A hexagon in the magnetic field B = 1.5

The vertices are (0, 0), (4, 0), (6, 1), (6, 2), (5, 3) and (0, 3). Bound the lowest eigenvalue λ₁ of the continuum (−i∇ − A)², with curl A = B and hard walls.

Bounds, including that on |A|, are rounded outwards (lower ones down, upper ones up). Percentages come from the printed bounds.

The flux is 1.5×16.5/2π = 3.94 quanta. Take A = B(−0.8y + 1.2, 0.2x − 0.5).

corner | A/B | squared
(0, 0) | (1.2, −0.5) | 1.69
(4, 0) | (1.2, 0.3) | 1.53
(6, 1) | (0.4, 0.7) | 0.65
(6, 2) | (−0.4, 0.7) | 0.65
(5, 3) | (−1.2, 0.5) | 1.69
(0, 3) | (−1.2, −0.5) | 1.69

So |A| ≤ 1.3B, and by the triangle inequality no √λₙ moves faster than 1.3 per unit of B. If the bound so carried for level n exceeds Ritz value n − 1, Lehmann–Goerisch restores tight lower bounds below n. Each step thus spends at least one level. At B = 0, where Lehmann–Goerisch starts the chain from Liu's bound on a higher level, 1.4307 ≤ λ₁ ≤ 1.4308. Each row carries one bound to the next field, checks it against the Ritz value below it, and encloses λ₁ there.

at the old B | new B | carried bound | Ritz | λ₁
λ₂₃ ≥ 21.37 | 0.07 | (√21.37 − 0.091)² ≥ 20.53 | λ₂₂ ≤ 19.82 | 1.431 to 1.432
λ₂₁ ≥ 19.43 | 0.08 | (√19.43 − 0.013)² ≥ 19.31 | λ₂₀ ≤ 19.07 | 1.432 to 1.433
λ₁₉ ≥ 18.48 | 0.1 | (√18.48 − 0.026)² ≥ 18.25 | λ₁₈ ≤ 18.01 | 1.432 to 1.434
λ₁₈ ≥ 17.87 | 0.21 | (√17.87 − 0.143)² ≥ 16.68 | λ₁₇ ≤ 16.41 | 1.440 to 1.441
λ₁₇ ≥ 16.30 | 0.22 | (√16.30 − 0.013)² ≥ 16.19 | λ₁₆ ≤ 15.91 | 1.441 to 1.442
λ₁₆ ≥ 15.71 | 0.3 | (√15.71 − 0.104)² ≥ 14.89 | λ₁₅ ≤ 14.64 | 1.450 to 1.451
λ₁₅ ≥ 14.49 | 0.35 | (√14.49 − 0.065)² ≥ 13.99 | λ₁₄ ≤ 13.82 | 1.457 to 1.458
λ₁₄ ≥ 13.75 | 0.43 | (√13.75 − 0.104)² ≥ 12.98 | λ₁₃ ≤ 12.82 | 1.471 to 1.472
λ₁₃ ≥ 12.71 | 0.51 | (√12.71 − 0.104)² ≥ 11.97 | λ₁₂ ≤ 11.84 | 1.487 to 1.488
λ₁₂ ≥ 11.79 | 0.6 | (√11.79 − 0.117)² ≥ 11.00 | λ₁₁ ≤ 10.88 | 1.509 to 1.510
λ₁₁ ≥ 10.80 | 0.62 | (√10.80 − 0.026)² ≥ 10.62 | λ₁₀ ≤ 10.58 | 1.514 to 1.515
λ₁₀ ≥ 10.50 | 0.67 | (√10.50 − 0.065)² ≥ 10.08 | λ₉ ≤ 9.979 | 1.528 to 1.529
λ₉ ≥ 9.912 | 0.85 | (√9.912 − 0.234)² ≥ 8.493 | λ₈ ≤ 8.397 | 1.587 to 1.588
λ₈ ≥ 8.368 | 1 | (√8.368 − 0.195)² ≥ 7.277 | λ₇ ≤ 7.207 | 1.646 to 1.647
λ₇ ≥ 7.163 | 1.07 | (√7.163 − 0.091)² ≥ 6.684 | λ₆ ≤ 6.654 | 1.677 to 1.678
λ₆ ≥ 6.603 | 1.2 | (√6.603 − 0.169)² ≥ 5.763 | λ₅ ≤ 5.715 | 1.738 to 1.739
λ₅ ≥ 5.705 | 1.33 | (√5.705 − 0.169)² ≥ 4.926 | λ₄ ≤ 4.865 | 1.805 to 1.806
λ₄ ≥ 4.844 | 1.5 | (√4.844 − 0.221)² ≥ 3.920 | λ₃ ≤ 3.448 | 1.90257 to 1.90262

After 18 steps with 561 quintic functions (4.3 s), 1.90257 ≤ λ₁ ≤ 1.90262, a width of 0.011% of the magnetic shift, which is about 1.90262 − 1.4307 = 0.47192. Also 2.496 ≤ λ₂ ≤ 2.497 and 3.446 ≤ λ₃ ≤ 3.448. The Landau bound λ₁ ≥ B reaches 79% of λ₁, and the diamagnetic bound, which is the field-free 1.4307, reaches 75%. Uncertified, the field-free state has the position covariance C ≈ [1.01, 0.022; 0.022, 0.288], so its shift B² det C/tr C ≈ 0.503 in the best linear gauge is 1.07 times the true one.